Pairing of 4 active neutrons in the orbits above ⁴⁰Ca: quasi-spin bounds

Above a frozen core, the model keeps three levels (f7/2, p3/2, p1/2) at ε = 0, 2.1, 4 MeV, with room for Ω = 4, 2, 1 time-reversed pairs. All 4 neutrons are paired (seniority 0). With p_j pairs in level j, and S₊ = Σ S_j₊ creating a pair in any state,
H = 4.2 p₂ + 8 p₃ − G S₊S₋, G = 1 MeV.
Bound the lowest energy E in this sector.

Bounds are rounded outwards (lower ones down, upper ones up), and the terms that go into them to the safe side. Gaps come from the printed numbers, unless stated otherwise.

The levels are quasi-spins 2, 1, 1/2, with S_j₊S_j₋ = p_j(Ω_j − p_j + 1). The Fermi sea p = (2, 0, 0) gives E ≤ 0 − 1·(2·3) = −6. The total quasi-spin is ≤ 7/2, so its Casimir gives S₊S₋ ≤ 2·6 = 12 and E ≥ 0 − 1·12 = −12. The state φ that attains 12 fills each level to 2/7, and has energy (2/7)·16.4 − 12 ≤ −7.314.

Cooper pairs as bosons. Since p_j ≥ S_j₊S_j₋/Ω_j, Cauchy–Schwarz shows that each pair has at least the energy z, for any z < 0 with G Σ Ω_j/(2ε_j − z) ≤ 1. At z = −5.5478 that sum is 1·(4/5.5478 + 2/9.7478 + 1/13.5478) < 1, so E ≥ 2·(−5.5478) ≥ −11.096.

Cauchy–Schwarz. With weights w = 0.637, 0.273, 0.09 of sum 1, S₊S₋ ≤ Σ S_j₊S_j₋/w_j, so H ≥ Σ f_j(p_j) with convex f_j:
f₁ = −(1/0.637) p(5 − p), increments −6.279, −3.140, 0, 3.140
f₂ = 4.2 p − (1/0.273) p(3 − p), increments −3.126, 4.200
f₃ = 8 p − (1/0.09) p(2 − p), increments −3.111
The 2 smallest increments end at −3.140 (next: −3.126) and give p = (2, 0, 0), so E ≥ −9.4192 + 0 + 0 ≥ −9.420.

Two-level pieces. Write H as a sum of two pieces, each with one step of the spectrum and a share of G, so that E is at least the sum of their minima. With q pairs above level k, a piece is tridiagonal in q, for two quasi-spins that Perron–Frobenius makes maximal.
k | piece | quasi-spins | q | lowest ≥
1 | 4.2 q − 0.8 S₊S₋ | 2, 3/2 | 0 to 2 | −7.1441
2 | 3.8 q − 0.2 S₊S₋ | 3, 1/2 | 0 to 1 | −2.0892
Piece 1 has diagonal (−4.8, −1.4, 5.2) and off-diagonal −0.8·(√18, 4). Shifted by 7.1441, its pivots are 2.34, 0.830, 0.0013 > 0.
Piece 2 has diagonal (−2, 2.4) and off-diagonal −0.2·(√10). Shifted by 2.0892, its pivots are 0.0892, 0.0049 > 0.
Summing both, E ≥ −9.234.

Barta. No off-diagonal element of H is positive, so E is at least the least local energy Hψ/ψ of any ψ > 0. With the amplitude Π x_j^p_j on each placement of the 2 pairs, Hψ/ψ = Σ 2ε_j p_j − G[2 + (Σ p_j/x_j)(Σ (Ω_j − p_j) x_j)]. For x = 1, 0.569, 0.406, the four lowest of the 5 fillings p and the highest are
(2, 0, 0): 0 − 1·(2 + 2·3.544) ≥ −9.088
(0, 2, 0): 8.4 − 1·(2 + 3.51494·4.406) ≥ −9.087
(0, 1, 1): 12.2 − 1·(2 + 4.2206·4.569) ≥ −9.084
(1, 1, 0): 4.2 − 1·(2 + 2.75747·3.975) ≥ −8.761
(1, 0, 1): 8 − 1·(2 + 3.4631·4.138) ≥ −8.331
So E ≥ −9.088.

The projected BCS state (S₁₊ + 0.55 S₂₊ + 0.38 S₃₊)²|0⟩/2! has a squared norm of about 9.18, the t² coefficient of (1 + t)⁴ (1 + 0.3025 t)² (1 + 0.1444 t). It has ⟨p⟩ ≈ 1.63, 0.293, 0.0725 and, from unrounded values, Σ 2ε_j⟨p_j⟩ ≤ 1.811075 and ⟨S₊S₋⟩ ≥ 10.760338, so E ≤ 1.811075 − 1·10.760338 ≤ −8.94926. Barta's least and greatest local energies Hψ/ψ for a converged ψ > 0 (5 components, 9 ms) give −8.95021 ≤ E ≤ −8.95020, with ⟨p⟩ ≈ 1.63, 0.294, 0.0736. That upper bound is a gain of 2.9502 MeV on the sea, of which this projected state misses 0.032%.

The column G = 1 gives the gap from each lower bound above to −8.95020, as a share of that gain. The other two use their own gains, and retuned, unrounded bounds.
method | G = 0.25 | G = 1 | G = 4 | time
Casimir | 556% | 103% | 21% | <1 ms
bosons | 239% | 73% | 23% | 40 ms
Cauchy–Schwarz | 1.4% | 16% | 33% | 30 ms
two-level pieces | 20% | 9.6% | 0.75% | 10 ms
Barta | 20% | 4.7% | 0.35% | 10 ms